Ground-state conditions that use the Hamiltonian: two C–C π bonds and one Li–C σ bond of lithium acetylide with its C2–C3 bond stretched to 1.40 Å

Lithium acetylide (C₂HLi, SMILES [Li]C#C, with its heavy atoms numbered from the left), with its C2–C3 bond stretched from 1.21 to 1.40 Å. It lies along z. Bond lengths in Å: Li–C2 1.84. We keep 6 electrons in 6 atom-centred combinations of RHF/cc-pVDZ orbitals, and freeze the other 10. They are 1 = sp(Li→C2), 2 = sp(C2→Li), 3 = px(C2), 4 = px(C3), 5 = py(C2), 6 = py(C3).

H = Σ h_pq E_pq + ½ Σ (pq|rs)(E_pq E_rs − δ_qr E_ps), where E_pq = a_p†a_q + b_p†b_q, and a and b annihilate up and down electrons. Our bounds are for this finite model, defined by these rounded integrals, with h_pq = h_qp, (pq|rs) = (qp|rs) = (rs|pq) and all others zero. All energies are in millihartree.
h11 = −1260, h22 = −2517, h33 = −2318, h44 = −1896, h55 = −2318, h66 = −1896, h12 = −274, h34 = −66, h56 = −66
(11|11) = 231, (11|22) = 281, (11|33) = 262, (11|44) = 187, (11|55) = 262, (11|66) = 187, (22|22) = 701, (22|33) = 562, (22|44) = 268, (22|55) = 562, (22|66) = 268, (33|33) = 598, (33|44) = 319, (33|55) = 537, (33|66) = 311, (44|44) = 572, (44|55) = 311, (44|66) = 514, (55|55) = 598, (55|66) = 319, (66|66) = 572
(12|12) = 10, (13|13) = 12, (14|14) = 3, (15|15) = 12, (16|16) = 3, (23|23) = 80, (24|24) = 3, (25|25) = 80, (26|26) = 3, (34|34) = 7, (35|35) = 31, (36|36) = 1, (45|45) = 1, (46|46) = 29, (56|56) = 7
(11|12) = 21, (11|34) = −2, (11|56) = −2, (22|12) = 30, (22|34) = −28, (22|56) = −28, (33|12) = 23, (33|34) = −20, (33|56) = −18, (44|12) = 9, (44|34) = −19, (44|56) = −18, (55|12) = 23, (55|34) = −18, (55|56) = −20, (66|12) = 9, (66|34) = −18, (66|56) = −19
(13|14) = 4, (13|23) = 15, (13|24) = −2, (14|23) = 4, (14|24) = −1, (15|16) = 4, (15|25) = 15, (15|26) = −2, (16|25) = 4, (16|26) = −1, (23|24) = −12, (25|26) = −12, (34|56) = 5, (35|36) = −1, (35|45) = −1, (35|46) = 4, (36|45) = 1, (36|46) = −1, (45|46) = −1

We want to raise a lower bound on the energy E of the lowest singlet by using that it is an eigenstate, and not just any state. The variational 2-RDM (two-electron reduced density matrix) lower bound, or bootstrap, is a semidefinite program. Its unknowns are the one- and two-body moments (expectation values), and it minimizes ⟨H⟩ under conditions that the true state meets. The moments that it finds, the minimizer, need not be those of any state. They can be taken real, and averaged over spin rotations and the changes of orbitals' signs that leave H unchanged. They obey the sum rules ⟨N⟩ = 6, ⟨E_pq N⟩ = 6⟨E_pq⟩ and ⟨S²⟩ = 0, with ⟨b_p†a_q S₊⟩ = 0 since S₊ = Σ a_p†b_p annihilates a singlet. The usual conditions are ⟨O†O⟩ ≥ 0 for every O that removes two electrons (the P condition), adds two (Q) or moves one (G), and each splits into a singlet and a triplet block by the spin of O. We first tried the removal, attachment and spin-flip conditions below on top of P, Q and G, with thresholds just under the exact ones, but together they closed under 1% of the gap. So, to give them more to do, we start with P and Q alone. At each step we try further conditions, going on to larger ones, up to a limit, if none gains much. We shortlist them by their results, and from that list keep the cheapest that gains at least nine tenths as much as the best.

For orbital 1, say, α1 = a1†a1, β1 = b1†b1, α1′ = 1 − α1, n1 = E11, m1 = 2 − n1, q1 = n1 − 1, S1 is its spin, and s1 projects on single occupation. A configuration lists the number of electrons in each orbital. The upper bound comes from a trial state, here the lowest singlet eigenvector, at −7992.019. Its main configurations, with their weights rounded down, are 021111 25.5%, 111111 16.1%, 020211 8.7%, 021102 8.7%, 021120 4.2%, 022011 4.2%. Numbers are computed in floating point unless they are called proved. Proved bounds are rounded outwards. Unproved energies and gains can be off by 1 in their last digit, as we round them so that they add up. Working uses the printed numbers, an expectation value given without working uses the unrounded moments, and a 0 may be a small number rounded.

If O takes the state into sectors whose energies are all at least E + Δ, then ⟨O†[H, O]⟩ ≥ Δ⟨O†O⟩. With O a combination of single annihilators (removal) or creators (attachment), this is a matrix condition on the two-body moments, as in the extended Koopmans theorem. For spin flips, O is a combination of the a_p†b_q, and we add the same inequality for O†, which cancels the three-body terms.

We need proved thresholds Δ. The trial state proves E ≤ −7992.018, and P, Q and G prove these bounds on the neighbouring sectors, all rounded outwards.
Removing an electron gives a doublet, at least −7699.535. So removal energies are at least −7699.535 − (−7992.018) ≥ 292.
Adding an electron gives a doublet, at least −7758.559. So attachment energies are at least −7758.559 − (−7992.018) ≥ 233.
Flipping a spin gives a triplet, at least −7894.683. So spin-flip energies are at least −7894.683 − (−7992.018) ≥ 97.

Step 1. P and Q give −8347.512, which leaves a gap of 355.493. We show a few of the moments, rounded, in units of 10⁻³. We mostly pick ones that differ a lot from the trial state's, or that a test below depends on.
moment | meaning | trial state | minimizer
s1 | sp(Li→C2) singly occupied | 360 | 723
s2 | sp(C2→Li) singly occupied | 360 | 717
q1q3 | excess electrons in sp(Li→C2) times excess electrons in px(C2) | 54 | 748
q1q4 | excess electrons in sp(Li→C2) times excess electrons in px(C3) | −57 | −664
q1q5 | excess electrons in sp(Li→C2) times excess electrons in py(C2) | 54 | 748
q4q6 | excess electrons in px(C3) times excess electrons in py(C3) | −105 | −755
E43E65 | electrons from px(C2) to px(C3) and from py(C2) to py(C3) | 670 | 245
Against the trial state, the minimizer changes the terms of H that move no electrons by −567.41. Among the others, it saves most on moving two electrons from px(C2) and py(C2) to px(C3) and py(C3) (−3.77), then two electrons from sp(Li→C2) and px(C2) to sp(C2→Li) and px(C3) (−3.39), then two electrons from sp(Li→C2) and py(C2) to sp(C2→Li) and py(C3) (−3.39).

The largest Δ at which each condition holds in the trial state is 327 for removal, 248 for attachment and 185 for spin flips, and in the minimizer 73, 76 and 1. That leaves out the eigenvectors of the right-hand side's matrix with eigenvalues under 0.0001.

At each step we search separately for broken removal, attachment and spin-flip inequalities, and reserve up to two numbered tests for them in this step, and up to one in each later step, even if other kinds of test promise more. To find the other numbered tests, we scan thousands of simple inequalities at the minimizer, and pick a few that it breaks, favouring short ones with a large estimated gain.

(1) This tests the energy of adding an electron to sp(Li→C2), with O = a1†. We write out the commutator's largest terms, with the moments as plain numbers, and add the others last.
⟨O†[H, O]⟩ = ⟨−128 q1q3 − 128 q1q5 + 115.5 s1 + 94.5 E21 − 138 q1q2 − 92.75 q1q4 − 92.75 q1q6 + …⟩ = −128(0.7484) − 128(0.7484) + 115.5(0.7225) + 94.5(0.6636) − 138(−0.4466) − 92.75(−0.6638) − 92.75(−0.6638) + (−28.14) ≈ 111.19
⟨O†O⟩ = ⟨½ − ½ q1⟩ = 0.6235
With Δ = 233, ⟨O†[H, O]⟩ − Δ⟨O†O⟩ = 111.19 − 233(0.6235) ≈ −34.09, which is impossible. The trial state gives 15.15. Mixing in 34.09/49.24 ≈ 69% of the trial state would repair it, so alone it can close at most that much of the gap.

(2) This tests the energy of flipping a spin in sp(Li→C2) and sp(C2→Li), with O = a1†b1 + a2†b2.
⟨[O†, [H, O]]⟩ = ⟨−(112/3) E21 − 40 E31E23 − 40 E51E25 + 32 E25E62 + 32 E23E42 − (32/3) E41E23 − (32/3) E61E25 + …⟩ = −(112/3)(0.6636) − 40(−0.4552) − 40(−0.4552) + 32(−0.4625) + 32(−0.4625) − (32/3)(−0.806) − (32/3)(−0.806) + 1.06 ≈ 0.3
⟨O†O + OO†⟩ = ⟨s1 + s2 + (8/3) S1·S2⟩ = 0.3323
With Δ = 97, ⟨[O†, [H, O]]⟩ − Δ⟨O†O + OO†⟩ = 0.3 − 97(0.3323) ≈ −31.93, which is impossible. The trial state gives 1.61.

(3) An odd number of electrons in sp(Li→C2) and py(C3) leaves a net spin. With Y = q1 + 2 q4 + q6 + 1 and T = S1 − S6, Y + 2Tz is odd, so its square is at least 1, and averaging over rotations gives 3Y² + 4T² ≥ 3.
⟨Y²⟩ = ⟨7 + 2 q1 + 4 q4 + 2 q6 − s1 − 4 s4 − s6 + 4 q1q4 + 2 q1q6 + 4 q4q6⟩ = 7000 + 2(−247) + 4(7) + 2(7) − 723 − 4(868) − 868 + 4(−664) + 2(−664) + 4(−755) = −5519
⟨T²⟩ = ⟨¾ s1 + ¾ s6 − 2 S1·S6⟩ = ¾(723) + ¾(868) − 2(0) ≈ 1193
⟨3Y² + 4T² − 3⟩ = 3(−5519) + 4(1193) − 3000 = −14785, which is impossible. The trial state gives 5391. So alone it can close at most 14785/20176 ≈ 73% of the gap.

Erdahl's T1 condition is ⟨O†O + OO†⟩ ≥ 0 for any sum O of products of three annihilators. The three-body terms cancel. Braces limit O to some orbitals. Doublet or quartet limits O to that spin.
A condition's cost is its number of Lagrange multipliers: one for an equation or inequality, and r(r + 1)/2 for each spin block with r rows, which makes 2034 for P, Q and G. Its least eigenvalue is that of its matrix at the current minimizer, in the moments' units, with a row for each distinct product of operators. Its gain is the rise in the bound when we add it and solve again.
To search for good orbitals for a type of condition, we estimate the gains of many choices, solve with up to three of the most promising, and list the best. Other candidates may just take the orbitals of a numbered test. In all we solve with 15 conditions, and list 11.
condition | cost | least eigenvalue | gain
(1) alone | 1 | – | 24.978
(3) alone | 1 | – | 139.321
(2) alone | 1 | – | 4.234
attachment energies ≥ 233 | 21 | – | 35.714
removal energies ≥ 292 | 21 | – | 47.173
T1 on {4,5,6} | 37 | −317 | 170.565
quartet T1 on {1,2,3,4,6} | 55 | −298 | 99.481
(3) for every choice of orbitals | 60 | – | 159.152
singlet G | 666 | −1318 | 345.279
triplet G | 666 | −64 | 6.934
spin-flip energies ≥ 97 | 666 | – | 4.283
We keep singlet G, and the gap falls to 10.214.

Step 2. The unit is now 10⁻⁴.
moment | meaning | trial state | minimizer
S1·S2 | spin correlation of sp(Li→C2) and sp(C2→Li) | −2687 | −2917
S3·S5 | spin correlation of px(C2) and py(C2) | 346 | 616
S4·S6 | spin correlation of px(C3) and py(C3) | 346 | 619
E32² | a pair from sp(C2→Li) to px(C2) | −295 | −443
E64E35 | electrons from px(C3) to py(C3) and from py(C2) to px(C2) | −4799 | −4246

(4) The spin of sp(Li→C2) can couple to sp(C2→Li) only while that holds one electron, and S1·S2 is −¾ in a singlet and ¼ in a triplet. So S1·S2 ≥ −¾ s2.
⟨¾ s2 + S1·S2⟩ = ¾(3856) + (−2917) = −25, which is impossible. The trial state gives 11.2.

T2 is like T1, but for products of a creator followed by two annihilators.
(5) This tests the amplitude for moving two electrons from px(C3) and py(C2) to px(C2) and py(C3) with the T2 operators u = E46a6, v = E36a5 and w = E45a5, writing (u,v) for ⟨u†v + vu†⟩.
(u,u) = ⟨½ − ½ s6 − ½ q4q6⟩ = 5000 − ½(6678) − ½(−969) = 2145.5
(v,v) = ⟨½ − ½ q3q5 − ½ q3q6 + ½ q5q6 − 2 S3·S6⟩ = 5000 − ½(−957) − ½(970) + ½(−3322) − 2(−618) = 4568.5
(w,w) = ⟨½ − ½ s5 − ½ q4q5⟩ = 5000 − ½(6663) − ½(970) = 1183.5
(u,v) = ⟨−½ E34E65 − ½ E64E35⟩ = −½(10962) − ½(−4246) = −3358
(u,w) = ⟨½ E65²⟩ = ½(2852) = 1426
(v,w) = ⟨½ E63E45⟩ = ½(−3879) = −1939.5
For O = 6u + 4v − w, (O,O) = 36(2145.5) + 16(4568.5) + 1183.5 + 48(−3358) − 12(1426) − 8(−1939.5) = −11262.5, which is impossible. The trial state gives 3006. So alone it can close at most 11262.5/14268.5 ≈ 79% of the gap.

The stability condition is ⟨[O†, [H, O]]⟩ ≥ 0 for every combination O of the E_pq, which keeps N and S and so can't lower the energy.
We solve with 14 conditions, and list 10.
condition | cost | least eigenvalue | gain
(5) alone | 1 | – | 1.470
(5) with any coefficients | 6 | −218 | 1.472
attachment energies ≥ 233 | 21 | – | 0.000
removal energies ≥ 292 | 21 | – | 0.000
(4) for every choice of orbitals | 30 | – | 0.045
T1 on {3,4,6} | 37 | −73 | 0.745
quartet T1 on {1,3,4,5,6} | 55 | −3.5 | 0.080
stability condition | 666 | – | 0.000
spin-flip energies ≥ 97 | 666 | – | 0.000
triplet G | 666 | −232 | 2.826
The last addition has cut the gain of attachment energies ≥ 233 from 35.714 to 0.000. We keep triplet G, and the gap falls to 7.388.

Step 3.
moment | meaning | trial state | minimizer
S1·S2 | spin correlation of sp(Li→C2) and sp(C2→Li) | −2687 | −2800
S2·S3 | spin correlation of sp(C2→Li) and px(C2) | 100 | 157
S2·S5 | spin correlation of sp(C2→Li) and py(C2) | 100 | 157
E32² | a pair from sp(C2→Li) to px(C2) | −295 | −464
E32E42 | electrons from sp(C2→Li) to px(C2) and from sp(C2→Li) to px(C3) | 318 | 514

(6) This tests the amplitude for moving an electron from px(C2) to px(C3) with the T2 operators u = b4†a1a2, v = b2†a1a3, w = b2†a1a4 and x = b1†a2a4.
(u,u) = ⟨α1α2β4′ + α1′α2′β4⟩ = ⟨¼ + ¼ q1q2 − ¼ q1q4 − ¼ q2q4 + ⅓ S1·S2 + ⅓ S1·S4 + ⅓ S2·S4⟩ = 10
(v,v) = ⟨α1β2′α3 + α1′β2α3′⟩ = ⟨¼ − ¼ q1q2 + ¼ q1q3 − ¼ q2q3 + ⅓ S1·S2 + ⅓ S1·S3 + ⅓ S2·S3⟩ = 3415
(w,w) = ⟨α1β2′α4 + α1′β2α4′⟩ = ⟨¼ − ¼ q1q2 + ¼ q1q4 − ¼ q2q4 + ⅓ S1·S2 + ⅓ S1·S4 + ⅓ S2·S4⟩ = 2817
(x,x) = ⟨β1′α2α4 + β1α2′α4′⟩ = ⟨¼ − ¼ q1q2 − ¼ q1q4 + ¼ q2q4 + ⅓ S1·S2 + ⅓ S1·S4 + ⅓ S2·S4⟩ = 3401
(u,v) = ⟨−a3†b4†b2a2⟩ = ⟨−½ E32E42⟩ = −257
(u,w) = ⟨−a4†b4†b2a2⟩ = ⟨−½ E42²⟩ = 130
(u,x) = ⟨a4†b4†b1a1⟩ = ⟨½ E41²⟩ = −46
(v,w) = ⟨a4†a3α1 − a4†a3β2⟩ = ⟨−⅙ E43 + ⅙ E43q1 − ⅓ E43q2 − ⅙ E13E41 − ⅙ E23E42⟩ = −2684
(v,x) = 0
(w,x) = ⟨−a2†b2†b1a1⟩ = ⟨−½ E21²⟩ = −1171
For O = 9u + 2v + 2w + x, (O,O) = 81(10) + 4(3415) + 4(2817) + 3401 + 36(−257) + 36(130) + 18(−46) + 8(−2684) + 4(0) + 4(−1171) = −2417, which is impossible. The trial state gives 1279.

T2′ extends T2 by letting each of its two squares add its own single annihilators, on any of the same orbitals, to O. Three sets in braces give the orbitals for each of O's three factors.
We solve with 34 conditions, and list 12. From a long list like this one we also drop some at random, but never the best of all.
condition | cost | least eigenvalue | gain
(5) with any coefficients | 6 | −29 | 0.086
(6) with any coefficients | 10 | −30 | 0.341
attachment energies ≥ 233 | 21 | – | 0.000
removal energies ≥ 292 | 21 | – | 0.000
T2′ on {1,2} | 81 | −6.2 | 0.054
T2 on {3,4}†{5,6}{3,4,5,6} | 355 | −40 | 0.382
spin-flip energies ≥ 97 | 666 | – | 0.000
T1 on {1,2,3,4,5} | 875 | −58 | 1.430
T2′ on {1,2,3}†{1,2}{1,2,3,4} | 1110 | −55 | 1.419
all of T1 | 2695 | −91 | 4.096
quartet T2 on {1,2,3,4,6}†{1,3,4,5,6}{2,3,4,5,6} | 2850 | −66 | 3.609
T2′ on {1,2,3,5} | 2928 | −45 | 2.036
We keep all of T1, and the gap falls to 3.292.

Step 4.
moment | meaning | trial state | minimizer
q3q6 | excess electrons in px(C2) times excess electrons in py(C3) | 1025 | 1126
q4q5 | excess electrons in px(C3) times excess electrons in py(C2) | 1025 | 1126
q4q6 | excess electrons in px(C3) times excess electrons in py(C3) | −1047 | −1154
E32² | a pair from sp(C2→Li) to px(C2) | −295 | −324
E43E65 | electrons from px(C2) to px(C3) and from py(C2) to py(C3) | 6700 | 6323
Against the trial state, the minimizer changes the terms of H that move no electrons by −6.22. Among the others, it saves most on moving two electrons from px(C2) and py(C2) to px(C3) and py(C3) (−0.33), then a pair from sp(C2→Li) to px(C2) (−0.23), then a pair from sp(C2→Li) to py(C2) (−0.23).

We can ask that a few orbitals have a positive reduced density matrix, with only the electron numbers and spins that the other orbitals can complete. Its higher moments are new unknowns, shared with any other condition on those orbitals. A density matrix has a row for each allowed state. Higher moments are chosen to make the least eigenvalue as large as possible, even where kept conditions share them.
We solve with 8 conditions, and list 6.
condition | cost | least eigenvalue | gain
attachment energies ≥ 233 | 21 | – | 0.000
removal energies ≥ 292 | 21 | – | 0.000
quartet T1 | 210 | 2.4 | 0.000
spin-flip energies ≥ 97 | 666 | – | 0.000
density matrix of {2,3,4,6} | 860 | −0.46 | 0.937
T2′ on {2,3,4,6}†{2,3,4,6}{1,2,3,4,6} | 6491 | −30 | 0.675
We keep the density matrix of {2,3,4,6}, and the gap falls to 2.355.

Step 5.
moment | meaning | trial state | minimizer
s5 | py(C2) singly occupied | 6389 | 6463
S1·S2 | spin correlation of sp(Li→C2) and sp(C2→Li) | −2687 | −2725
S5·S6 | spin correlation of py(C2) and py(C3) | −4745 | −4801
E32² | a pair from sp(C2→Li) to px(C2) | −295 | −339
E21n2 | an electron from sp(Li→C2) to sp(C2→Li), times electrons in sp(C2→Li) | 6549 | 6584

(7) This tests the amplitude for moving two electrons from sp(Li→C2) and sp(C2→Li) to px(C2) and px(C3) with the T2 operators u = b2†a1a2, v = b1†a1a2, w = b2†a3a4 and x = b2†a5a6.
(u,u) = ⟨α1α2β2′ + α1′α2′β2⟩ = ⟨½ s2 + ⅔ S1·S2⟩ = −1, which is already impossible
(v,v) = ⟨α1β1′α2 + α1′β1α2′⟩ = ⟨½ s1 + ⅔ S1·S2⟩ = 6
(w,w) = ⟨β2′α3α4 + β2α3′α4′⟩ = ⟨¼ − ¼ q2q3 − ¼ q2q4 + ¼ q3q4 + ⅓ S2·S3 + ⅓ S2·S4 + ⅓ S3·S4⟩ = 42
(x,x) = ⟨β2′α5α6 + β2α5′α6′⟩ = ⟨¼ − ¼ q2q5 − ¼ q2q6 + ¼ q5q6 + ⅓ S2·S5 + ⅓ S2·S6 + ⅓ S5·S6⟩ = 35
(u,v) = ⟨b2†b1 − b2†b1α1 − b2†b1α2⟩ = ⟨−½ E21n2 + ½ E21m1⟩ = −4
(u,w) = ⟨a3†a4†a2a1⟩ = ⟨⅙ E31E42 − ⅙ E41E32⟩ = 6
(u,x) = ⟨a5†a6†a2a1⟩ = ⟨⅙ E51E62 − ⅙ E61E52⟩ = 6
(v,w) = 0
(v,x) = 0
(w,x) = ⟨a5†a6†a4a3⟩ = ⟨⅙ E53E64 − ⅙ E63E54⟩ = −11
For O = 4u + v − w − x, (O,O) = 16(−1) + 6 + 42 + 35 + 8(−4) − 8(6) − 8(6) − 2(0) − 2(0) + 2(−11) = −83, which is impossible. The trial state gives 66. So alone it can close at most 83/149 ≈ 56% of the gap.

condition | cost | least eigenvalue | gain
(7) alone | 1 | – | 0.055
(7) with any coefficients | 10 | −4.9 | 0.059
attachment energies ≥ 233 | 21 | – | 0.000
removal energies ≥ 292 | 21 | – | 0.000
quartet T1 | 210 | 0.38 | 0.000
spin-flip energies ≥ 97 | 666 | – | 0.000
T2′ on {2,3,4,6}†{2,3,4,6}{1,2,3,4,6} | 6491 | −16 | 0.192
T2 on {1,2,4,5,6}†{2,3,4,5,6}{1,2,3,4,5,6} | 18250 | −24 | 1.029
We keep T2 on {1,2,4,5,6}†{2,3,4,5,6}{1,2,3,4,5,6}, and the gap falls to 1.326.

How much does the threshold matter? The least removal energy, from the sectors' lowest eigenvalues, is 312.4. We impose the removal condition with several thresholds, valid or not.
Δ | bound at the start | with our other additions
192 | −8328.535 | −7993.345
292 | −8300.339 | −7993.345
332 | −8288.113 | −7993.062
377 | −8273.716 | over 100 above the trial state
427 | −8256.154 | over 100 above the trial state
From Δ = 377 on, a result lies above the trial state's −7992.019. So a threshold that is only guessed can give a false bound.

Our five additions cost 23137. Leaving out each addition in turn would lose 0.614, 0.004, 0.069, 0.764 and 1.029. For comparison, P, Q and G leave 7.388 alone, or 0.974 with all of T2′.

For the conditions that we kept, the Lagrange multipliers write H as a constant plus terms with nonnegative expectation values (a sum-of-squares certificate, too long to print). Rounding them and the trial state, checking in exact arithmetic and rounding the result outwards proves −7993.345 ≤ E ≤ −7992.018.
Evaluating the certificate in the trial state shows where the remaining gap is, rounded so as to add up: 0.037 in P, 0.028 in Q, 0.502 in singlet G, 0.014 in triplet G, 0.078 in all of T1, 0.084 in the density matrix of {2,3,4,6} and 0.583 in T2 on {1,2,4,5,6}†{2,3,4,5,6}{1,2,3,4,5,6}.